Casimir bounds for Mn₁₆ as a 16-site fragment of the kagome lattice

Sites 1, 2, 4, 5, 8, 10, 14, 15, 16 are Mn³⁺ (s = 2); sites 3, 6, 7, 9, 11, 12, 13 are Mn⁴⁺ (s = 3/2). H = Σ J Sᵢ·Sⱼ over 22 bonds (model values, cm⁻¹):
J = 60 on 3–5, 4–6, 4–7, 5–6, 6–8, 8–11, 10–11, 10–13, 11–14, 12–14
J = 20 on 6–7, 7–9, 9–12, 11–12
J = 4 on 1–2, 1–4, 2–4, 5–8, 8–10, 14–15, 14–16, 15–16
Bound E₀, the lowest of its 3.2×10¹⁰ energies, by splitting H into solvable pieces.

Bounds, including those in the coupled state's steps, are rounded outwards (lower ones down, upper ones up). Gaps, the slack and its shares come from the printed numbers.

If H is a sum of pieces, E₀ is at least the sum of their lowest eigenvalues. S(A) sums the spins on the sites A, so S(A)² = Σ s(s+1) + 2Σ Sᵢ·Sⱼ. Two such spins of sizes a and b, coupled to c (written a ⊗ b → c), have S(A)·S(B) = [c(c+1) − a(a+1) − b(b+1)]/2. Images are under the 8 symmetries generated by (15 16), (1 2) and (1 15)(2 16)(3 13)(4 14)(5 10)(6 11)(7 12).

Minimizing each bond, E₀ ≥ −8×4×2×(2 + 1) − 10×60×(3/2)×(2 + 1) − 4×20×(3/2)×(3/2 + 1) = −3192. That would need S₄·S(1,2,6,7) = −2×6 − 2×4.5 = −21, below its minimum −16.

A star is a site with some of its neighbours. A linear program shares the couplings among stars:
  2 S₄·S(1,2,6,7) ≥ −2×2×(7 + 1) = −32; likewise S₁₄·S(11,12,15,16)
  2 S₈·S(5,6,10,11) ≥ −2×2×(7 + 1) = −32
  2 S₅·S(3,6,8) ≥ −2×2×(5 + 1) = −24; likewise S₁₀·S(8,11,13)
  58 S₆·S(4,5,8) ≥ −58×(3/2)×(6 + 1) = −609; likewise S₁₁·S(8,10,14)
  20 S₇·S(4,6,9) ≥ −20×(3/2)×(5 + 1) = −180; likewise S₁₂·S(9,11,14)
  2 S₁·S(2,4) ≥ −2×2×(4 + 1) = −20; likewise S₂·S(1,4), S₁₅·S(14,16) and S₁₆·S(14,15)
  58 S₃·S₅ ≥ −58×(3/2)×(2 + 1) = −261; likewise S₁₀·S₁₃
  38 S₄·S₇ ≥ −38×(3/2)×(2 + 1) = −171; likewise S₁₂·S₁₄
Pairs in several pieces get their full J: 2×2 = 4 on 1–2, 1–4, 5–8; 58 + 2 = 60 on 3–5, 4–6, 5–6, 6–8; 38 + 20 + 2 = 60 on 4–7 (and pairs equivalent by symmetry). So E₀ ≥ −2×32 − 32 − 2×24 − 2×609 − 2×180 − 4×20 − 2×261 − 2×171 = −2666. No weights do better: ⟨Sᵢ·Sⱼ⟩ = −6 on 1–2, 15–16; −4 on 1–4, 2–4, 14–15, 14–16; −4.5 on 3–5, 4–7, 10–13, 12–14; −3.5 on 4–6, 11–14; −3.25 on 5–6, 10–11; −4.25 on 5–8, 8–10; −2.25 on 6–7, 7–9, 9–12, 11–12; −3.75 on 6–8, 8–11 obeys all such inequalities at this energy. But it makes S(1,2,4)² = 18 + 2×(−6 − 2×4) = −10, below its minimum 0.

Adding triangles:
  40 S₆·S(4,5,8) ≥ −40×(3/2)×(6 + 1) = −420; likewise S₁₁·S(8,10,14)
  2 S(1,2,4)² ≥ 0; likewise S(14,15,16)²
  10 S(4,6,7)² ≥ 0; likewise S(11,12,14)²
  2 S(5,6,8)² ≥ 2×(1/2)×(3/2) = 1.5; likewise S(8,10,11)²
  16 S₆·S(5,8) ≥ −16×(3/2)×(4 + 1) = −120; likewise S₁₁·S(8,10)
  20 S₇·S(4,9) ≥ −20×(3/2)×(7/2 + 1) = −135; likewise S₁₂·S(9,14)
  60 S₃·S₅ ≥ −60×(3/2)×(2 + 1) = −270; likewise S₁₀·S₁₃
  20 S₄·S₇ ≥ −20×(3/2)×(2 + 1) = −90; likewise S₁₂·S₁₄
Pairs in several pieces get their full J: 40 + 20 = 60 on 4–6; 3×20 = 60 on 4–7; 40 + 16 + 4 = 60 on 5–6, 6–8 (and pairs equivalent by symmetry). Subtract the squares' s(s+1) terms, 44×3.75 + 40×6 = 405. So E₀ ≥ −2×420 + 2×1.5 − 2×120 − 2×135 − 2×270 − 2×90 − 405 = −2472.

S(A)², S(B)² and S(A)·S(B) commute, so mixed pieces are solvable too, bonded or not:
  −2.5 S(1,2)·S(4,6,7) + 0.75 S(1,2)² + 1.25 S(4,6,7)² is least at 4 ⊗ 4 → 8: −2.5×16 + 0.75×20 + 1.25×20 = 0 [2 images]
  6.5 S₄·S(1,2,6,7) + 1.25 S(1,2,6,7)² is least at 2 ⊗ 5 → 3: 6.5×(−12) + 1.25×30 = −40.5 [2 images]
  −7.5 S(4,7)·S(5,6,8) + 11.75 S(4,7)² + 0.75 S(5,6,8)² is least at 1/2 ⊗ 5/2 → 3: −7.5×1.25 + 11.75×0.75 + 0.75×8.75 = 6 [2 images]
  22.5 S₆·S(4,5,7,8) + 3.75 S(4,5,7,8)² is least at 3/2 ⊗ 9/2 → 3: 22.5×(−8.25) + 3.75×24.75 = −92.8125 [2 images]
  36 S₆·S(4,5,8) ≥ −36×(3/2)×(6 + 1) = −378; likewise S₁₁·S(8,10,14)
  20 S₇·S(4,9) ≥ −20×(3/2)×(7/2 + 1) = −135; likewise S₁₂·S(9,14)
  60 S₃·S₅ ≥ −60×(3/2)×(2 + 1) = −270; likewise S₁₀·S₁₃
  −5 S₅·S₈ ≥ −5×2×2 = −20; likewise S₈·S₁₀
Pairs in several pieces get their full J: 2.5 + 1.5 = 4 on 1–2; 6.5 − 2.5 = 4 on 1–4; 2.5 − 2.5 = 0 on 1–6, 1–7; 7.5 − 7.5 = 0 on 4–5, 4–8, 5–7, 7–8; 36 + 22.5 + 6.5 + 2.5 − 7.5 = 60 on 4–6; 23.5 + 20 + 7.5 + 6.5 + 2.5 = 60 on 4–7; 36 + 22.5 + 1.5 = 60 on 5–6, 6–8; 7.5 + 1.5 − 5 = 4 on 5–8; 22.5 + 2×2.5 − 7.5 = 20 on 6–7 (and pairs equivalent by symmetry). Subtract the squares' s(s+1) terms, 59.5×6 + 42.5×3.75 = 516.375. So E₀ ≥ −2×40.5 + 2×6 − 2×92.8125 − 2×378 − 2×135 − 2×270 − 2×20 − 516.375 = −2377.

Any state's mean energy bounds E₀ from above. A collinear state with 4, 5, 8, 9, 10, 14 down frustrates 1–2, 5–8, 6–7, 8–10, 11–12, 15–16 and gives −10×180 − 2×45 − 4×16 + 4×16 + 2×45 = −1800. In a coupled state Sᵢ acts as gᵢS(A) (projection theorem), with g = 1 at first. Joining A to B adds the energy K times the product S(A)·S(B), where K = Σ J gᵢgⱼ over the bonds between them:
  Align S(3,6) to 3: g = 1/2.
  Align S(9,14) to 7/2: g = 3/7 for s = 3/2 and 4/7 for s = 2.
  S₁ with S₂, 2 ⊗ 2 → 1: product (2 − 6 − 6)/2 = −5, K = 4, energy −20; g scales by 1/2 and 1/2.
  S(1,2) with S(3,6), 1 ⊗ 3 → 4: product (20 − 2 − 12)/2 = 3, K = 0, energy 0; g scales by (2 + 3)/20 = 1/4 and 3/4.
  S(9,14) with S₁₂, 7/2 ⊗ 3/2 → 2: product (6 − 15.75 − 3.75)/2 = −6.75, K = 20×(3/7) + 60×(4/7) = 300/7, energy −2025/7; g scales by (15.75 − 6.75)/6 = 3/2 and −1/2.
  S(9,12,14) with S₁₀, 2 ⊗ 2 → 4: product (20 − 6 − 6)/2 = 4, K = 0, energy 0; g scales by 1/2 and 1/2.
  S₁₅ with S₁₆, 2 ⊗ 2 → 1: product (2 − 6 − 6)/2 = −5, K = 4, energy −20; g scales by 1/2 and 1/2.
  S(9,10,12,14) with S₁₃, 4 ⊗ 3/2 → 5/2: product (8.75 − 20 − 3.75)/2 = −7.5, K = 60×(1/2) = 30, energy −225; g scales by (20 − 7.5)/8.75 = 10/7 and −3/7.
  S₈ with S(9,10,12,13,14), 2 ⊗ 5/2 → 9/2: product (24.75 − 6 − 8.75)/2 = 5, K = 4×(5/7) = 20/7, energy 100/7; g scales by (6 + 5)/24.75 = 4/9 and 5/9.
  S(8,9,10,12,13,14) with S(15,16), 9/2 ⊗ 1 → 7/2: product (15.75 − 24.75 − 2)/2 = −5.5, K = 2×4×(50/147)×(1/2) = 200/147, energy −1100/147; g scales by (24.75 − 5.5)/15.75 = 11/9 and −2/9.
  S(8,9,10,12…16) with S₁₁, 7/2 ⊗ 3/2 → 2: product (6 − 15.75 − 3.75)/2 = −6.75, K = 60×(44/81) + 60×(275/567) + 20×(−275/1134) + 60×(550/1323) > 81.7863, energy < −552.057; g scales by (15.75 − 6.75)/6 = 3/2 and −1/2.
  S₄ with S(8…16), 2 ⊗ 2 → 4: product (20 − 6 − 6)/2 = 4, K = 0, energy 0; g scales by 1/2 and 1/2.
  S(4,8…16) with S₇, 4 ⊗ 3/2 → 5/2: product (8.75 − 20 − 3.75)/2 = −7.5, K = 60×(1/2) + 20×(275/1176) = 10195/294, energy < −260.076; g scales by (20 − 7.5)/8.75 = 10/7 and −3/7.
  S(4,7…16) with S₅, 5/2 ⊗ 2 → 9/2: product (24.75 − 8.75 − 6)/2 = 5, K = 4×(110/189) = 440/189, energy 2200/189; g scales by (8.75 + 5)/24.75 = 5/9 and 4/9.
  S(1,2,3,6) with S(4,5,7…16), 4 ⊗ 9/2 → 1/2: product (0.75 − 20 − 24.75)/2 = −22, K = 2×4×(1/8)×(25/63) + 2×60×(3/8)×(4/9) + 60×(3/8)×(25/63) + 20×(−5/21)×(3/8) + 60×(550/1701)×(3/8) = 940/27, energy −20680/27.
So E₀ ≤ −2×20 − 2025/7 − 225 + 100/7 − 1100/147 − 552.057 − 260.076 + 2200/189 − 20680/27 < −2113.9, with S = 1/2.

method | certified E₀ | relative gap to −2235.3
22 bonds | ≥ −3192.0 | 43%
+ 76 stars | ≥ −2666.0 | 19%
+ 6 triangles | ≥ −2472.0 | 11%
16 pieces as above | ≥ −2377.0 | 6.3%
best mixed pieces found on pairs, ≤ 6 connected sites, stars or bicliques (0.6 s) | ≥ −2376.8 | 6.3%
SDP, ⟨O†O⟩ ≥ 0 for O linear in the spins (50 moments, <0.1 s) | ≥ −2870.1 | 28%
SDP, O quadratic (2363 moments, 7 s) | ≥ −2247.5 | 0.55%
collinear | ≤ −1800.0 | 19%
coupled | ≤ −2113.9 | 5.4%
matrix-product state (80 multiplets kept, S = 1/2, 4 s) | ≤ −2235.3 | 0

Uncertified ⟨Sᵢ·Sⱼ⟩, averaged over images, in the matrix-product state (coupled state in brackets): −5.00 (−5.00) on 1–2, −1.02 (−1.01) on 1–4, −4.26 (−3.71) on 3–5, −3.19 (−3.04) on 4–6, −4.04 (−3.80) on 4–7, −3.26 (−3.47) on 5–6, 3.29 (3.24) on 5–8, 1.88 (1.80) on 6–7, −3.45 (−3.17) on 6–8, −2.44 (−2.32) on 7–9. The last split's slack, −2235.3 + 2377 = 141.7, divides among its pieces by how far their means in that state (from unrounded correlations) exceed their minima:
piece | mean | minimum | share with images
36 S₆·S(4,5,8) | −356.2 | −378 | 31%
−7.5 S(4,7)·S(5,6,8) + 11.75 S(4,7)² + 0.75 S(5,6,8)² | 21 | 6 | 21%
60 S₃·S₅ | −255.4 | −270 | 21%
20 S₇·S(4,9) | −129.6 | −135 | 8%
22.5 S₆·S(4,5,7,8) + 3.75 S(4,5,7,8)² | −89.2 | −92.8125 | 5%
6.5 S₄·S(1,2,6,7) + 1.25 S(1,2,6,7)² | −36.9 | −40.5 | 5%
−5 S₅·S₈ | −16.4 | −20 | 5%
−2.5 S(1,2)·S(4,6,7) + 0.75 S(1,2)² + 1.25 S(4,6,7)² | 3.3 | 0 | 5%
Rounding makes the shares total 101%.